A self-gravitating Bose mixture of 4 + 5 particles with masses 1 and 2

In the 3D continuum (ħ = 1), 4 bosons A of mass 1 and 5 bosons B of mass 2 attract through −g/r, with g = 1 for AA, 4 for BB and 2 for AB. Bound the lowest energy E at zero total momentum.

Final and intermediate bounds are rounded outwards (lower ones down, upper ones up). Gaps come from the printed bounds.

1. Sharing the kinetic energy. Give like pairs k = (pᵢ − pⱼ)/2, and unlike ones, with i in A, k = xpᵢ − ypⱼ, where x + y = 1. Each k is conjugate to its pair's separation, so if the kinetic energy is Σ ak², H is a sum of hydrogen atoms, each at least −g²/(4a). Let S and S′ be each species' sum of p², and ±Q its total momentum. Then Σ k² is (4S − Q²)/4 over AA, (5S′ − Q²)/4 over BB, and 5x²S + 4y²S′ + 2xyQ² over AB. Matching the kinetic energy fixes the three a. The best x below comes from a scan.
x = 1/2: (23/81)(4S − Q²)/4 + (5/81)(5S′ − Q²)/4 + (14/81)(5S/4 + S′ + Q²/2) = S/2 + S′/4,
so E ≥ −(6·1²/(23/81) + 10·4²/(5/81) + 20·2²/(14/81))/4 ≥ −769.0.
x = 2/3: (1/7)(4S − Q²)/4 + (1/7)(5S′ − Q²)/4 + (9/56)(20S/9 + 4S′/9 + 4Q²/9) = S/2 + S′/4,
so E ≥ −(6·1²/(1/7) + 10·4²/(1/7) + 20·2²/(9/56))/4 = −7469/18 ≥ −415.0.
x = 3/4: (23/361)(4S − Q²)/4 + (61/361)(5S′ − Q²)/4 + (56/361)(45S/16 + S′/4 + 3Q²/8) = S/2 + S′/4,
so E ≥ −(6·1²/(23/361) + 10·4²/(61/361) + 20·2²/(56/361))/4 ≥ −389.2.

2. Local energy. For ψ > 0, E is at least the least Hψ/ψ (Barta). Take a product of e^(−cr) over pairs, with c = μg and μ the reduced mass. Every 1/r cancels, each pair leaves −c²/(2μ), and each angle leaves −w cos θ, with w the product of the corner's two c over its mass. Maximize each triangle's three angles together. With unit vectors eᵢ along the opposite sides, taken round the triangle, Σ wᵢ cos θᵢ = w₁w₂w₃(Σ 1/wᵢ² − |Σ eᵢ/wᵢ|²)/2. Drop the square, unless one 1/w outweighs the other two: then the maximum is on a line, the two larger w less the smallest. Here c = 1/2 for AA, 4 for BB and 4/3 for AB, and the pairs leave −6·(1/4) − 10·8 − 20·(4/3) = −649/6.
Four triangles AAA: w = 1/4, 1/4, 1/4 give at most 3·(1/4)/2 = 0.375
30 triangles AAB: w = 2/3, 2/3, 8/9 give at most ((8/9)·(2/3)/(2/3) + (8/9)·(2/3)/(2/3) + (2/3)·(2/3)/(8/9))/2 ≤ 1.139
40 triangles ABB: w = 16/9, 8/3, 8/3 give at most ((8/3)·(8/3)/(16/9) + (8/3)·(16/9)/(8/3) + (8/3)·(16/9)/(8/3))/2 ≤ 3.778
Ten triangles BBB: w = 8, 8, 8 give at most 3·8/2 = 12
So E ≥ −649/6 − 4·0.375 − 30·1.139 − 40·3.778 − 10·12 ≥ −415.0.

3. Product states. Any state bounds E from above, by −V²/(4T) after the best dilation, where V is its attraction and T its kinetic energy less the centre of mass's. N particles of mass m add N(1/m − 1/14)⟨p²⟩/2 to T. Clouds from e^(−ar) and e^(−br) have ⟨1/r₁₂⟩ = ab(a² + 3ab + b²)/(a + b)³, which is 5a/8 at a = b. For e^(−ar²/2) and e^(−br²/2) it's 2√(ab/(π(a + b))). T is 13/7 of an A's ⟨p²⟩ plus 15/14 of a B's.
With A in e^(−r) and B in e^(−2r), T = 13/7 + (15/14)·4 = 43/7 and V = 6·5·1/8 + 40·5·2/8 + 40·2·(1² + 3·2 + 2²)/3³ ≥ 86.342. So E ≤ −86.342²/(4·(43/7)) ≤ −303.3.
With A in e^(−3r²/2) and B in e^(−5r²), T = 1.5·((13/7)·3 + (15/14)·10) = 171/7 and V = (2/√π)(6·√(3/2) + 40·√5 + 40·√(30/13)) ≥ 177.78. So E ≤ −177.78²/(4·(171/7)) ≤ −323.4.

Result: −389.2 ≤ E ≤ −323.4. Relative to the trial state's total binding, 323.4, the gaps are 138% (shared kinetic energy at x = 1/2), 28.3% (shared kinetic energy at x = 2/3), 20.3% (shared kinetic energy at x = 3/4) and 28.3% (local energy). Alone, each species' energy is at least −N²(N − 1)mg²/16 (Hall–Post), or −3 − 200 in all, so mixing gains at least 120.4.

Second case. 4 bosons A of mass 1 and 5 bosons B of mass 2 attract through −g/r, with g = 1 for AA, 1 for BB and 1 for AB.

1. Sharing the kinetic energy.
x = 1/2: (23/81)(4S − Q²)/4 + (5/81)(5S′ − Q²)/4 + (14/81)(5S/4 + S′ + Q²/2) = S/2 + S′/4,
so E ≥ −(6·1²/(23/81) + 10·1²/(5/81) + 20·1²/(14/81))/4 = −24057/322 ≥ −74.72.
x = 2/3: (1/7)(4S − Q²)/4 + (1/7)(5S′ − Q²)/4 + (9/56)(20S/9 + 4S′/9 + 4Q²/9) = S/2 + S′/4,
so E ≥ −(6·1²/(1/7) + 10·1²/(1/7) + 20·1²/(9/56))/4 = −532/9 ≥ −59.12.
x = 5/8: (247/1369)(4S − Q²)/4 + (173/1369)(5S′ − Q²)/4 + (224/1369)(125S/64 + 9S′/16 + 15Q²/32) = S/2 + S′/4,
so E ≥ −(6·1²/(247/1369) + 10·1²/(173/1369) + 20·1²/(224/1369))/4 ≥ −58.66.

2. Local energy. Here c = 1/2 for AA, 1 for BB and 2/3 for AB, and the pairs leave −6·(1/4) − 10·(1/2) − 20·(1/3) = −79/6.
Four triangles AAA: w = 1/4, 1/4, 1/4 give at most 3·(1/4)/2 = 0.375
30 triangles AAB: w = 1/3, 1/3, 2/9 give at most ((1/3)·(1/3)/(2/9) + (1/3)·(2/9)/(1/3) + (1/3)·(2/9)/(1/3))/2 ≤ 0.4723
40 triangles ABB: w = 4/9, 1/3, 1/3 give at most ((4/9)·(1/3)/(1/3) + (4/9)·(1/3)/(1/3) + (1/3)·(1/3)/(4/9))/2 ≤ 0.5695
Ten triangles BBB: w = 1/2, 1/2, 1/2 give at most 3·(1/2)/2 = 0.75
So E ≥ −79/6 − 4·0.375 − 30·0.4723 − 40·0.5695 − 10·0.75 ≥ −59.12.

3. Product states. T is 13/7 of an A's ⟨p²⟩ plus 15/14 of a B's.
With A in e^(−5r) and B in e^(−7r), T = (13/7)·25 + (15/14)·49 = 1385/14 and V = 6·5·5/8 + 10·5·7/8 + 20·5·7·(5² + 3·5·7 + 7²)/12³ ≥ 135.01. So E ≤ −135.01²/(4·(1385/14)) ≤ −46.06.
With A in e^(−5r²/2) and B in e^(−9r²/2), T = 1.5·((13/7)·5 + (15/14)·9) = 795/28 and V = (2/√π)(6·√(5/2) + 10·√(9/2) + 20·√(45/14)) ≥ 75.101. So E ≤ −75.101²/(4·(795/28)) ≤ −49.66.

Result: −58.66 ≤ E ≤ −49.66. Relative to the trial state's total binding, 49.66, the gaps are 50.5% (shared kinetic energy at x = 1/2), 19.0% (shared kinetic energy at x = 2/3), 18.1% (shared kinetic energy at x = 5/8) and 19.0% (local energy). Alone, each species' energy is at least −N²(N − 1)mg²/16 (Hall–Post), or −3 − 25/2 in all, so mixing gains at least 34.16.

Third case. 4 bosons A of mass 1 and 5 bosons B of mass 2 attract through −g/r, with g = 3 for AA, 2 for BB and 1 for AB.

1. Sharing the kinetic energy.
x = 1/2: (23/81)(4S − Q²)/4 + (5/81)(5S′ − Q²)/4 + (14/81)(5S/4 + S′ + Q²/2) = S/2 + S′/4,
so E ≥ −(6·3²/(23/81) + 10·2²/(5/81) + 20·1²/(14/81))/4 = −38394/161 ≥ −238.5.
x = 2/3: (1/7)(4S − Q²)/4 + (1/7)(5S′ − Q²)/4 + (9/56)(20S/9 + 4S′/9 + 4Q²/9) = S/2 + S′/4,
so E ≥ −(6·3²/(1/7) + 10·2²/(1/7) + 20·1²/(9/56))/4 = −3521/18 ≥ −195.7.
x = 0.6: (107/529)(4S − Q²)/4 + (61/529)(5S′ − Q²)/4 + (175/1058)(1.8S + 0.64S′ + 0.48Q²) = S/2 + S′/4,
so E ≥ −(6·3²/(107/529) + 10·2²/(61/529) + 20·1²/(175/1058))/4 ≥ −183.7.

2. Local energy. Here c = 3/2 for AA, 2 for BB and 2/3 for AB, and the pairs leave −6·(9/4) − 10·2 − 20·(1/3) = −241/6.
Four triangles AAA: w = 9/4, 9/4, 9/4 give at most 3·(9/4)/2 = 3.375
30 triangles AAB: w = 1, 1, 2/9 give at most 1 + 1 − 2/9 ≤ 1.778
40 triangles ABB: w = 4/9, 2/3, 2/3 give at most ((2/3)·(2/3)/(4/9) + (2/3)·(4/9)/(2/3) + (2/3)·(4/9)/(2/3))/2 ≤ 0.9445
Ten triangles BBB: w = 2, 2, 2 give at most 3·2/2 = 3
So E ≥ −241/6 − 4·3.375 − 30·1.778 − 40·0.9445 − 10·3 = −13109/75 ≥ −174.8.

3. Product states. T is 13/7 of an A's ⟨p²⟩ plus 15/14 of a B's.
With A in e^(−5r) and B in e^(−7r), T = (13/7)·25 + (15/14)·49 = 1385/14 and V = 18·5·5/8 + 20·5·7/8 + 20·5·7·(5² + 3·5·7 + 7²)/12³ ≥ 216.26. So E ≤ −216.26²/(4·(1385/14)) ≤ −118.1.
With A in e^(−3r²) and B in e^(−11r²/2), T = 1.5·((13/7)·6 + (15/14)·11) = 963/28 and V = (2/√π)(18·√3 + 20·√(11/2) + 20·√(66/17)) ≥ 132.57. So E ≤ −132.57²/(4·(963/28)) ≤ −127.7.

Result: −174.8 ≤ E ≤ −127.7. Relative to the trial state's total binding, 127.7, the gaps are 86.8% (shared kinetic energy at x = 1/2), 53.2% (shared kinetic energy at x = 2/3), 43.9% (shared kinetic energy at x = 0.6) and 36.9% (local energy). Alone, each species' energy is at least −N²(N − 1)mg²/16 (Hall–Post), or −27 − 50 in all, so mixing gains at least 50.7.